Order of two Bloch levels at M in a hexagonal lattice with space group P6/mcc

A particle in the infinite continuum has H = −∇² + V, with

V = −C₁ − 1.5 C₂
C₁ = cos 2x + cos 2y + cos(2x − 2y)
C₂ = [cos(3x − 2y) − cos(3x − y) − cos(2x − 3y) + cos(2x + y) + cos(x − 3y) − cos(x + 2y)] cos z

The coordinates are the phases bᵢ·r of the cell's reciprocal basis, so ∇² = ∂x² + ∂x∂y + ∂y² + 1.5∂z², with energies in units of ħ²b₁²/2m. Reciprocal vectors G = (h, j, l) have integer entries, and |G|² = h² + hj + j² + 1.5l².

At Bloch vector k = (1/2, 0, 0), sector A is even under (x, y, z) → (−x, −x + y, −z + π), (−x, −x + y, z + π) and (−x, −y, −z). Sector B is even under (x, y, −z) and (x, x − y, z + π), and odd under (−x, −x + y, z + π). Bound their lowest levels, E_A and E_B, and Δ = E_B − E_A.

Bounds are rounded outwards (lower ones down, upper ones up), and each term in a sum's upper bound is rounded up. Percentages, and bounds on Δ for this V, come from the printed numbers.

Term by term V ≥ −(1×3 + 1.5×6) = −12, and subdividing the cell proves V ≥ v = −6.19.

Sector A has symmetrized waves of kinetic energy 0.25, 0.75, 1.75, …, of which ten are needed.

function | kinetic energy t | mean square
f₁ = cos(x/2) | 0.25 | 1/2
f₂ = cos(3x/2) | 2.25 | 1/2
f₃ = cos(3x/2 − 2y) + cos(x/2 − 2y) | 3.25 | 1
f₄ = cos(5x/2 − 2y) + cos(x/2 + 2y) | 5.25 | 1
f₅ = cos(5x/2) | 6.25 | 1/2
f₆ = cos(5x/2 − y) cos z − cos(3x/2 + y) cos z | 6.25 | 1/2
f₇ = cos(5x/2 − 2y) cos z − cos(x/2 + 2y) cos z | 6.75 | 1/2
f₈ = cos(5x/2 − 3y) cos z − cos(x/2 − 3y) cos z | 9.25 | 1/2
f₉ = cos(7x/2 − 2y) cos z − cos(3x/2 + 2y) cos z | 10.75 | 1/2
f₁₀ = cos(7x/2 − y) cos z − cos(5x/2 + y) cos z | 11.25 | 1/2

C₁f₁ = (1/2) f₂ + (1/2) f₃ + (1/2) f₄ + (1/2) f₅
C₂f₁ = −(1/2) f₆ + (1/2) f₇ − (1/2) f₈ + (1/2) f₉ − (1/2) f₁₀
Vf₁ = −0.5 f₂ − 0.5 f₃ − 0.5 f₄ − 0.5 f₅ + 0.75 f₆ − 0.75 f₇ + 0.75 f₈ − 0.75 f₉ + 0.75 f₁₀

So f₁ has energy θ = 0.25, and squared couplings (after normalization) w₂ = 0.5² = 0.25, w₃ = 0.5²×2 = 0.5, w₄ = 0.5²×2 = 0.5, w₅ = 0.5² = 0.25, w₆ = 0.75² = 0.5625, w₇ = 0.75² = 0.5625, w₈ = 0.75² = 0.5625, w₉ = 0.75² = 0.5625 and w₁₀ = 0.75² = 0.5625. W = V − v is nonnegative with mean 6.19 in f₁, so Cauchy–Schwarz gives W ≥ |Wf₁⟩⟨Wf₁|/⟨f₁, Wf₁⟩ (Aronszajn). This rank-one term lifts the lowest level of −∇² + v from −5.94 to at least E, for any E between that and the next level, −5.44, at which Σ w/(t + v − E) ≤ 6.19²/(E + 5.94) − 6.19. At E = −5.45 the left side is 0.25/1.51 + 0.5/2.51 + 0.5/4.51 + 0.8125/5.51 + 0.5625/6.01 + 0.5625/8.51 + 0.5625/10.01 + 0.5625/10.51 ≤ 0.166 + 0.200 + 0.111 + 0.148 + 0.094 + 0.067 + 0.057 + 0.054 = 0.897 and the right is at least 72.006, so E_A ≥ −5.45. V averages 0 in f₃, so f₁ + u f₃ has energy (0.25 − 2 u + 6.5 u²)/(1 + 2 u²), and u = 0.16 gives E_A ≤ 0.10.

Sector B starts at t = 0.25, 1.75, 2.25, …, of which eleven are needed.

function | t | mean square
g₁ = sin(x/2) | 0.25 | 1/2
g₂ = sin(3x/2) | 2.25 | 1/2
g₃ = sin(3x/2 − 2y) − sin(x/2 − 2y) | 3.25 | 1
g₄ = sin(5x/2 − 2y) + sin(x/2 + 2y) | 5.25 | 1
g₅ = sin(5x/2) | 6.25 | 1/2
g₆ = sin(5x/2 − y) cos z − sin(3x/2 + y) cos z | 6.25 | 1/2
g₇ = sin(5x/2 − 2y) cos z − sin(x/2 + 2y) cos z | 6.75 | 1/2
g₈ = sin(3x/2 − 3y) cos z | 8.25 | 1/4
g₉ = sin(5x/2 − 3y) cos z + sin(x/2 − 3y) cos z | 9.25 | 1/2
g₁₀ = sin(7x/2 − 2y) cos z − sin(3x/2 + 2y) cos z | 10.75 | 1/2
g₁₁ = sin(7x/2 − y) cos z − sin(5x/2 + y) cos z | 11.25 | 1/2

C₁g₁ = −(1/2) g₂ − (1/2) g₃ + (1/2) g₄ + (1/2) g₅
C₂g₁ = (1/2) g₆ − (1/2) g₇ + g₈ − (1/2) g₉ + (1/2) g₁₀ − (1/2) g₁₁
Vg₁ = 0.5 g₂ + 0.5 g₃ − 0.5 g₄ − 0.5 g₅ − 0.75 g₆ + 0.75 g₇ − 1.5 g₈ + 0.75 g₉ − 0.75 g₁₀ + 0.75 g₁₁

Here θ = 0.25, and w₂ = 0.5² = 0.25, w₃ = 0.5²×2 = 0.5, w₄ = 0.5²×2 = 0.5, w₅ = 0.5² = 0.25, w₆ = 0.75² = 0.5625, w₇ = 0.75² = 0.5625, w₈ = 1.5²/2 = 1.125, w₉ = 0.75² = 0.5625, w₁₀ = 0.75² = 0.5625 and w₁₁ = 0.75² = 0.5625. Now W has mean 6.19, and E = −4.45 lies between −5.94 and −4.44. The sum is 0.25/0.51 + 0.5/1.51 + 0.5/3.51 + 0.8125/4.51 + 0.5625/5.01 + 1.125/6.51 + 0.5625/7.51 + 0.5625/9.01 + 0.5625/9.51 ≤ 0.491 + 0.332 + 0.143 + 0.181 + 0.113 + 0.173 + 0.075 + 0.063 + 0.060 = 1.631, against 6.19²/1.49 − 6.19 ≥ 19.525, so E_B ≥ −4.45. V averages 0 in g₃, so g₁ + u g₃ has energy (0.25 + 2 u + 6.5 u²)/(1 + 2 u²), and u = −0.16 gives E_B ≤ 0.10.

So far −4.55 ≤ Δ ≤ 5.55, which leaves the order open. Now let P project on a sector's n functions of least kinetic energy, listed above or not. Ritz's upper bound ignores the rest. Schur's lower bound keeps the couplings to them, but lowers V to −6.19 among them. Aronszajn's lowers W = V + 6.19 ≥ 0 to WP(PWP)⁻¹PW, and also bounds the second level, which Temple's inequality needs.

sector | n | Ritz (upper) | Schur | Aronszajn | Temple | (upper − best lower)/splitting | time
A | 1 | 0.25 | −5.45 | −5.45 | no bound | 7609% | 4 ms
A | 3 | 0.25 | −4.03 | −3.97 | no bound | 5633% | 4 ms
A | 8 | −0.14 | −1.88 | −1.55 | no bound | 1882% | 5 ms
A | 18 | −0.43 | −0.92 | −0.85 | −11.16 | 561% | 6 ms
A | 41 | −0.628 | −0.678 | −0.674 | −1.975 | 61% | 8 ms
A | 93 | −0.6610 | −0.6631 | −0.6630 | −0.7654 | 2.7% | 23 ms
A | 207 | −0.662657 | −0.662676 | −0.662676 | −0.664488 | 0.025% | 90 ms
A | 328 | −0.66267331 | −0.66267390 | −0.66267391 | −0.66275125 | 0.00079% | 0.2 s
B | 1 | 0.25 | −4.45 | −4.45 | no bound | 6274% | 4 ms
B | 4 | 0.14 | −3.40 | −3.08 | no bound | 4298% | 4 ms
B | 9 | −0.23 | −1.71 | −1.39 | no bound | 1548% | 4 ms
B | 20 | −0.58 | −0.88 | −0.84 | −2.65 | 347% | 6 ms
B | 44 | −0.711 | −0.748 | −0.745 | −1.168 | 45% | 10 ms
B | 100 | −0.7365 | −0.7378 | −0.7378 | −0.7655 | 1.7% | 25 ms
B | 224 | −0.737574 | −0.737587 | −0.737587 | −0.738096 | 0.017% | 0.1 s
B | 324 | −0.73758499 | −0.73758540 | −0.73758540 | −0.73760752 | 0.00055% | 0.2 s

Hence −0.07491209 ≤ Δ ≤ −0.07491109, and B is lower. The table's percentages take the splitting as 0.07491159. Among all the levels at this k (uncertified), E_A is band 2 and E_B is band 1.

First-order perturbation theory gives Δ = 0, missing the splitting. Second order gives 0.25 − 0.25/2 − 0.5/3 − 0.5/5 − 0.8125/6 − 0.5625/6.5 − 0.5625/9 − 0.5625/10.5 − 0.5625/11 ≈ −0.5308 for A, which is provably too high, by about 176% of |Δ|. For B it gives 0.25 − 0.25/2 − 0.5/3 − 0.5/5 − 0.8125/6 − 0.5625/6.5 − 1.125/8 − 0.5625/9 − 0.5625/10.5 − 0.5625/11 ≈ −0.6715, which is provably too high, by about 88% of |Δ|.

With λV in place of V, the two unrounded second-order sums predict Δ ≈ −0.14063 λ².

λ | predicted | certified Δ
−1 | −0.141 | [−0.0468, −0.0467]
0.25 | −0.00879 | [−0.00996, −0.00995]
0.5 | −0.0352 | [−0.0388, −0.0387]
1 | −0.141 | [−0.0750, −0.0749]
2 | −0.563 | [−0.0301, −0.0299]
4 | −2.25 | [−0.0062, −0.0009]